Bounds on the strength of the ¹A₁ → ¹B₂ line of H₂NSi⁺

H₂NSi⁺ is planar (yz), with N–Si in that order along the twofold axis z. It has N–H = 1.03 Å, N–Si = 1.67 Å and ∠HNSi = 125°. Ĥ is the Coulomb Hamiltonian of 8 electrons (14 more are frozen) in 9 orbitals: 6a₁² 2b₂² 2b₁² 7a₁² of Hartree–Fock (RHF) in cc-pVDZ, and the 5 virtual combinations closest to the STO-3G space. Its rounded integrals define a finite-basis problem, not the continuum one. Energies are in mEh, with totals counted from E(RHF) = −344.282 Eh. The Fock levels are 6a₁ −942 (52% on N), 2b₂ −903 (61% on N), 2b₁ −681 (84% on N), 7a₁ −672 (83% on Si), 3b₂ −136 (96% on Si), 3b₁ −89 (84% on Si), 8a₁ 194 (53% on Si), 4b₂ 381 (59% on H) and 9a₁ 387 (44% on H). Percentages are uncertified weights of orbitals on sets of like atoms and, below, of vectors in excitations i → a of the RHF determinant (only the largest are listed). The active orbitals are then relaxed to minimize the mean energy of the two states below (CASSCF), and keep their names.

ψ₀ is the lowest of 1408 ¹A₁ states and ψ₁ the lowest of 1336 ¹B₂ states (in C₂v), ω above it. Bound T = |⟨ψ₁|Σy|ψ₀⟩|, with the sum over electrons, in bohr, and this component's oscillator strength f = ⅔ωT² (ω in Eh), given sharp floors under the next level of each symmetry. The trial pairs φ₀, φ₁ start from the determinant with RHF's occupations and its best combination of single excitations (rank 0/1), and are improved by configuration interaction up to the given excitation ranks. Bounds are rounded outwards. Widths are taken from the printed bounds; other table entries, intermediate steps and diagnostics use unrounded values.

As an exception, the bounds on f come from the printed ones on T and ω. The sines s₀ and s₁ and the margin e are rounded up, and the percentage after “at least” down.

ψ₁ is 90% 7a₁ → 3b₂. The second levels, rounded down and proved by untimed Cholesky factorizations, are β = 313 for ¹A₁ (73% 7a₁² → 3b₂²) and 365 for ¹B₂ (84% 6a₁ → 3b₂). Filling the highest eigenvalues of y in these orbitals, 1.62, 1.12, 0.01 and 0, with 8 electrons gives ‖Σy‖ ≤ 5.6.

A trial state with mean energy E and spread σ is within an angle tan θ ≤ σ/(β − E) of its target; call the resulting sines s₀ and s₁. Let t = |⟨φ₁|Σy|φ₀⟩|, and let Δ_j = √(‖Σy φ_j‖² − t²) be the size of whatever else the operator makes of φ_j. Splitting each ψ along and across its φ, Cauchy–Schwarz puts T within e = s₁Δ₀ + s₀Δ₁ + s₀s₁‖Σy‖ of t cos θ₀ cos θ₁.

At rank 4/5, tan θ₀ ≤ 26.03/(313 + 89.53) and tan θ₁ ≤ 24.08/(365 − 107.11), so s₀ = 0.0646 and s₁ = 0.0930. There t = 0.9598, Δ₀ = 1.62 (53% 6a₁ → 3b₂ and 15% 2b₂ → 9a₁) and Δ₁ = 1.77 (38% 7a₁² → 3b₂² and 12% 2b₂ 7a₁ → 3b₂ 9a₁). So e = 0.0930×1.62 + 0.0646×1.77 + 0.0646×0.0930×5.6 ≈ 0.299, and T lies between 0.9936×0.9598 − e and 0.9598 + e, in [0.65, 1.26]. Temple's corrections σ²/(β − E) are 1.68 and 2.25, which put ω in [194.3, 198.4] about E₁ − E₀ = 196.64.
trial pair | dimensions | ms | t | Δ₀ | Δ₁ | s₀ | s₁ | T | ω | f
rank 0/1 | 1/6 | 0.3 | 1.126 | 1.71 | 2.05 | 0.811 | 0.946 | [0, 8.7] | [−1043, 802] | ≤ 41
rank 2/3 | 73/274 | 4 | 0.9805 | 1.63 | 1.79 | 0.318 | 0.481 | [0, 3.2] | [121, 242] | [0, 1.7]
rank 3/4 | 289/692 | 28 | 0.9753 | 1.63 | 1.76 | 0.288 | 0.321 | [0, 2.6] | [164, 231] | [0, 1.1]
rank 4/5 | 737/1096 | 140 | 0.9598 | 1.62 | 1.77 | 0.0646 | 0.0930 | [0.65, 1.26] | [194.3, 198.4] | [0.05, 0.21]
rank 5/6 | 1144/1288 | 300 | 0.9597 | 1.62 | 1.77 | 0.0459 | 0.0316 | [0.81, 1.10] | [196.3, 197.5] | [0.085, 0.160]
rank 6/7 | 1357/1332 | 780 | 0.9590 | 1.62 | 1.77 | 0.00689 | 0.00678 | [0.935, 0.983] | [196.649, 196.681] | [0.114, 0.127]

At rank 6/7, 52% of e comes from the lower state's angle alone; the upper state is 258 below its β, and the lower one 403. T's interval, of first order in the errors, is 5.0% of its middle wide, while ω's, of second order, is 0.016%. This space has no diffuse or outer correlating orbitals, so the real line can lie far from the model's. The starting pair gives f = 0.179, at least 40% too high.

Varying N–Si, with new orbitals, rank 6/7 gives (omitting any geometry where the exact T or ω is too small, or ψ₁ is far from the starting φ₁):
N–Si | upper state | s₀ | s₁ | T | ω
1.50 Å | 91% 7a₁ → 3b₂ | 0.00612 | 0.00592 | [1.041, 1.084] | [203.098, 203.125]
1.67 Å | 90% 7a₁ → 3b₂ | 0.00689 | 0.00678 | [0.935, 0.983] | [196.649, 196.681]
2.00 Å | 88% 7a₁ → 3b₂ | 0.00968 | 0.00843 | [0.611, 0.671] | [174.560, 174.608]

So T falls at each step from 1.50 Å to 2.00 Å. The energy ω falls at each step from 1.50 Å to 2.00 Å.